At which order in the interaction does each density-matrix bound fail? Hydroxyborane (H₂BOH), (6e, 5o)

The model geometry is planar Cs, with these bond lengths in Å: B–O 1.35; B–H1 1.20; B–H2 1.21; O–H3 0.96. Angles: H1–B–O 117°, H2–B–O 121°, H3–O–B 114°. Dihedral: H1–B–O–H3 180°. H is the Coulomb Hamiltonian of 6 electrons in the 5 active orbitals of a ¹A′ CASSCF/def2-SVP solution, with 5 inner orbitals (5 a′) kept full. The orbitals listed are the canonical Hartree–Fock orbitals of this H. This finite model is defined by its integrals in double precision, and its lower bounds say nothing about the continuum.

Orbitals (Cs labels; main atomic weights; outer means beyond the valence shells):
1 (a′): σ(B–O, O–H3); O 2s 69%, H3 1s 14%
2 (a′): σ(O–H3); O 2p 74%, H3 1s 18%
3 (a″): π(B–O); O 2p 87%, B 2p 12%
4 (a″): partly outer O p
5 (a′): σ*(O–H3); H3 1s 59%, O 2p 23%

The determinant Φ with occupations |22200⟩ lies at −101.2491 hartree. E is H's lowest singlet eigenvalue, in millihartree (mEh) from there, and −E will be called the correlation energy. Now let F be Φ's Fock operator and H(λ) = F + λ(H − F), with integrals again in double precision. E(λ) is its lowest singlet eigenvalue minus ⟨Φ|H(λ)|Φ⟩. How do the lower bounds on E(λ)/λ² depend on λ?

Energy bounds are rounded outwards (lower ones down, upper ones up). The gaps and percentages that follow come from the printed numbers, and are rounded up where marked ≤.

⟨H⟩ is linear in the one- and two-electron density matrices (the moments), so its minimum under conditions that every state obeys is a lower bound, here certified in interval arithmetic. The minimizing moments are called the optimum. With annihilators a, occupations n = a†a and their total N, ⟨B†B⟩ ≥ 0 for any linear combination B of monomials aa (D), a†a† (Q) or a†a (G). For aaa (T1) or a†aa (T2), the three-electron terms cancel in ⟨B†B + BB†⟩ ≥ 0. The moments are spin-invariant, and obey the sum rules ⟨X(N − 6)⟩ = ⟨XS_z⟩ = 0 for X = 1 or a†a.

The orbital energies are −1348, −704, −545, 753, 783 mEh. As λ → 0, E/λ² tends to the MP2 energy. In it, moving electrons i,j → a,b gives −c(x² + y² − xy)/Δ, with the repulsion integrals x = (i,a|j,b) and y = (i,b|j,a), the rise Δ in orbital energies, and c = 1, 2 or 4 orderings of the indices. The largest terms are:
2,3 → 4,5: (2,4|3,5) = −10 and (2,5|3,4) = −101, so −4×(10² + 101² − 10×101)/2785 = −13.3
3,3 → 4,4: (3,4|3,4) = 164, so −164²/2596 = −10.4
2,2 → 5,5: (2,5|2,5) = 164, so −164²/2974 = −9.0
1,3 → 4,5: (1,4|3,5) = 20 and (1,5|3,4) = 59, so −4×(20² + 59² − 20×59)/3429 = −3.2
1,2 → 5,5: (1,5|2,5) = −76, so −2×76²/3618 = −3.2
1,1 → 5,5: (1,5|1,5) = 89, so −89²/4262 = −1.9
1,1 → 4,4: (1,4|1,4) = 48, so −48²/4202 = −0.5
From unrounded integrals, all terms add up to −41.72 (uncertified).

Bounds on E/λ², from above by the numerically exact full-CI state Ψ, with each gap as a share of that correlation energy. Pauli caps each spin orbital at one electron, and – was not solved.
λ | weight of Φ | upper | D+Pauli | DQ | DG | DQG | DQG+T1 | DQG+T1+T2
1/32 | 0.99999 | −41.9546 | −32834 (78161%) | −116.0 (176%) | −44.83 (6.9%) | −42.344 (0.93%) | −41.9768 (0.053%) | –
1/16 | 0.99994 | −42.1910 | −16528 (39074%) | −117.1 (178%) | −45.10 (6.9%) | −42.585 (0.93%) | −42.2149 (0.057%) | –
1/8 | 0.9998 | −42.6720 | −8376 (19529%) | −119.3 (180%) | −45.67 (7.0%) | −43.079 (0.95%) | −42.7014 (0.069%) | −42.6722 (≤ 0.00047%)
1/4 | 0.9990 | −43.6695 | −4302 (9751%) | −123.9 (184%) | −46.85 (7.3%) | −44.117 (1.0%) | −43.7188 (0.11%) | −43.6705 (0.0023%)
1/2 | 0.9957 | −45.8261 | −2270 (4854%) | −134.0 (192%) | −49.51 (8.0%) | −46.426 (1.3%) | −45.9548 (0.28%) | −45.8349 (0.019%)
1 | 0.979 | −51.0302 | −1264 (2377%) | −158.7 (211%) | −56.41 (11%) | −52.274 (2.4%) | −51.522 (0.96%) | −51.1194 (0.17%)
2 | 0.814 | −71.287 | −785 (1001%) | −244.6 (243%) | −85.35 (20%) | −75.12 (5.4%) | −72.694 (2.0%) | −72.029 (1.0%)
−1/2 | 0.9970 | −38.3050 | −2523 (6487%) | −100.3 (162%) | −40.76 (6.4%) | −38.722 (1.1%) | −38.3802 (0.20%) | −38.3065 (0.0039%)
−1 | 0.990 | −35.3846 | −1377 (3792%) | −88.9 (151%) | −37.68 (6.5%) | −35.923 (1.5%) | −35.589 (0.58%) | −35.3930 (0.024%)
seconds at λ = 1 | – | – | 0.03 | 0.05 | 0.07 | 0.1 | 0.2 | 0.5

If a gap in E goes as λᵖ, then doubling λ multiplies the gap in E/λ² by 2ᵖ⁻².
conditions | λ | p
D+Pauli | 1/32 to 1/16 | 2 + log₂(16485.809/32792.0454) = 1.0
DQ | 1/32 to 1/16 | 2 + log₂(74.909/74.0454) = 2.0
DG | 1/32 to 1/16 | 2 + log₂(2.909/2.8754) = 2.0
DQG | 1/32 to 1/16 | 2 + log₂(0.394/0.3894) = 2.0
DQG+T1 | 1/32 to 1/16 | 2 + log₂(0.0239/0.0222) = 2.1
DQG+T1+T2 | 1/2 to 1 | 2 + log₂(0.0892/0.0088) = 5.3
To judge by these couplings: D+Pauli fails already at first order; DQ, DG, DQG and DQG+T1 get the second-order (MP2) term wrong; DQG+T1+T2 has an error that falls much faster than λ².

An eigenvalue is the least value of a condition's mean square over B with coefficients of norm 1. These are uncertified, like the moments below (– if above −10⁻⁵).
λ | 1/8 | 1/4 | 1/2 | 1 | 2 | −1/2 | −1
G at the DQ optimum | −0.0026 | −0.011 | −0.050 | −0.23 | −0.97 | −0.028 | −0.081
T1 at the DQG optimum | – | −0.00003 | −0.00016 | −0.00092 | −0.016 | −0.00008 | −0.00028
T2 at the DQG optimum | – | −0.00005 | −0.00026 | −0.0016 | −0.025 | −0.00014 | −0.00049

At λ = 1/4, the DQ optimum violates G, for example on orbitals 2 [σ(O–H3)], 3 [π(B–O)], 4 [partly outer O p] and 5 [σ*(O–H3)]. Take B₁ = a†₄↑a₃↑, B₂ = a†₃↓a₄↓ and B₃ = a†₂↑a₅↑.
rounded mean of | Ψ | DQ
B₁†B₁ = n₃↑(1−n₄↑) = n₃↑ − n₃↑n₄↑ | 0.9995 | 0.9986
B₂†B₂ = (1−n₃↓)n₄↓ = n₄↓ − n₃↓n₄↓ | 0.0005 | 0.0014
B₃†B₃ = (1−n₂↑)n₅↑ = n₅↑ − n₂↑n₅↑ | 0.0004 | 0.0012
B₁†B₂ = a†₃↑a₄↑a†₃↓a₄↓ = a†₃↑a†₃↓a₄↓a₄↑ | −0.0167 | −0.0407
B₁†B₃ = a†₃↑a₄↑a†₂↑a₅↑ = −a†₂↑a†₃↑a₅↑a₄↑ | 0.0082 | 0.0345
B₂†B₃ = a†₄↓a₃↓a†₂↑a₅↑ = −a†₂↑a†₄↓a₅↑a₃↓ | −0.0003 | 0.0000
For B = B₁ + 10B₂ − 9B₃, the last column gives ⟨B†B⟩ = 0.9986 + 100×0.0014 + 81×0.0012 − 20×0.0407 − 18×0.0345 − 180×0.0000 = −0.1992, against 0.6543 in Ψ.

At λ = 1/4, the DQG optimum violates T1, for example on orbitals 1 [σ(B–O, O–H3)], 2 [σ(O–H3)], 3 [π(B–O)], 4 [partly outer O p] and 5 [σ*(O–H3)]. Take B₁ = a₄↓a₄↑a₂↑, B₂ = a₄↓a₄↑a₁↑ and B₃ = a₅↑a₄↓a₃↑ (braces are anticommutators).
rounded mean of | Ψ | DQG
{B₁†, B₁} = n₂↑n₄↑n₄↓ + (1−n₂↑)(1−n₄↑)(1−n₄↓) = 1 − n₂↑ − n₄↑ − n₄↓ + n₂↑n₄↑ + n₂↑n₄↓ + n₄↑n₄↓ | 0.000535 | 0.000534
{B₂†, B₂} = n₁↑n₄↑n₄↓ + (1−n₁↑)(1−n₄↑)(1−n₄↓) | 0.000345 | 0.000361
{B₃†, B₃} = n₃↑n₄↓n₅↑ + (1−n₃↑)(1−n₄↓)(1−n₅↑) | 0.000213 | 0.000198
{B₁†, B₂} = [n₄↑n₄↓ − (1−n₄↑)(1−n₄↓)]a†₂↑a₁↑ = −(1 − n₄↑ − n₄↓)a†₂↑a₁↑ | −0.000116 | −0.000115
{B₁†, B₃} = −[n₄↓ + (1−n₄↓)]a†₂↑a†₄↑a₅↑a₃↑ = −a†₂↑a†₄↑a₅↑a₃↑ | −0.000317 | −0.000319
{B₂†, B₃} = −[n₄↓ + (1−n₄↓)]a†₁↑a†₄↑a₅↑a₃↑ = −a†₁↑a†₄↑a₅↑a₃↑ | 0.000152 | 0.000151
For B = 2B₁ − B₂ + 4B₃, the last column gives ⟨B†B + BB†⟩ = 4×0.000534 + 0.000361 + 16×0.000198 + 4×0.000115 − 16×0.000319 − 8×0.000151 = −0.000187, against 0.000069 in Ψ.

At λ = 2, the DQ optimum violates G, for example on orbitals 2 [σ(O–H3)], 3 [π(B–O)], 4 [partly outer O p] and 5 [σ*(O–H3)]. Take B₁ = a†₂↑a₃↑ and B₂ = a†₅↓a₄↓.
rounded mean of | Ψ | DQ
B₁†B₁ = (1−n₂↑)n₃↑ = n₃↑ − n₂↑n₃↑ | 0.073 | 0.001
B₂†B₂ = n₄↓(1−n₅↓) = n₄↓ − n₄↓n₅↓ | 0.082 | 0.001
B₁†B₂ = a†₃↑a₂↑a†₅↓a₄↓ = a†₃↑a†₅↓a₄↓a₂↑ | 0.040 | 0.558
In the last column the cross term's size exceeds the Cauchy–Schwarz limit √(0.001×0.001) = 0.001. For B = B₁ − B₂, ⟨B†B⟩ = 0.001 + 0.001 − 2×0.558 = −1.114, against 0.075 in Ψ.

At λ = 2, the DQG optimum violates T1, for example on orbitals 2 [σ(O–H3)], 3 [π(B–O)], 4 [partly outer O p] and 5 [σ*(O–H3)]. Take B₁ = a₄↓a₄↑a₃↑ and B₂ = a₅↑a₄↑a₂↓.
rounded mean of | Ψ | DQG
{B₁†, B₁} = n₃↑n₄↑n₄↓ + (1−n₃↑)(1−n₄↑)(1−n₄↓) = 1 − n₃↑ − n₄↑ − n₄↓ + n₃↑n₄↑ + n₃↑n₄↓ + n₄↑n₄↓ | 0.001 | 0.003
{B₂†, B₂} = n₂↓n₄↑n₅↑ + (1−n₂↓)(1−n₄↑)(1−n₅↑) | 0.003 | 0.001
{B₁†, B₂} = [n₄↑ + (1−n₄↑)]a†₃↑a†₄↓a₅↑a₂↓ = a†₃↑a†₄↓a₅↑a₂↓ | 0.000 | −0.007
In the last column the cross term's size exceeds the Cauchy–Schwarz limit √(0.003×0.001) = 0.002. For B = B₁ + B₂, ⟨B†B + BB†⟩ = 0.003 + 0.001 − 2×0.007 = −0.010, against 0.004 in Ψ.

At λ = −1, the DG optimum violates Q, for example on orbitals 2 [σ(O–H3)] and 5 [σ*(O–H3)]. Take B₁ = a†₅↑a†₅↓ and B₂ = a†₂↑a†₂↓.
rounded mean of | Ψ | DG
B₁†B₁ = (1−n₅↑)(1−n₅↓) = 1 − n₅↑ − n₅↓ + n₅↑n₅↓ | 0.9926 | 0.9928
B₂†B₂ = (1−n₂↑)(1−n₂↓) = 1 − n₂↑ − n₂↓ + n₂↑n₂↓ | 0.0020 | 0.0017
B₁†B₂ = a₅↓a₅↑a†₂↑a†₂↓ = a†₂↑a†₂↓a₅↓a₅↑ | 0.0444 | 0.0480
In the last column the cross term's size exceeds the Cauchy–Schwarz limit √(0.9928×0.0017) = 0.0411. For B = B₁ − 16B₂, ⟨B†B⟩ = 0.9928 + 256×0.0017 − 32×0.0480 = −0.1080, against 0.0838 in Ψ.

The DQ gap is 20 times the DG gap with repulsion (λ = 1), and 23 times it with attraction (λ = −1).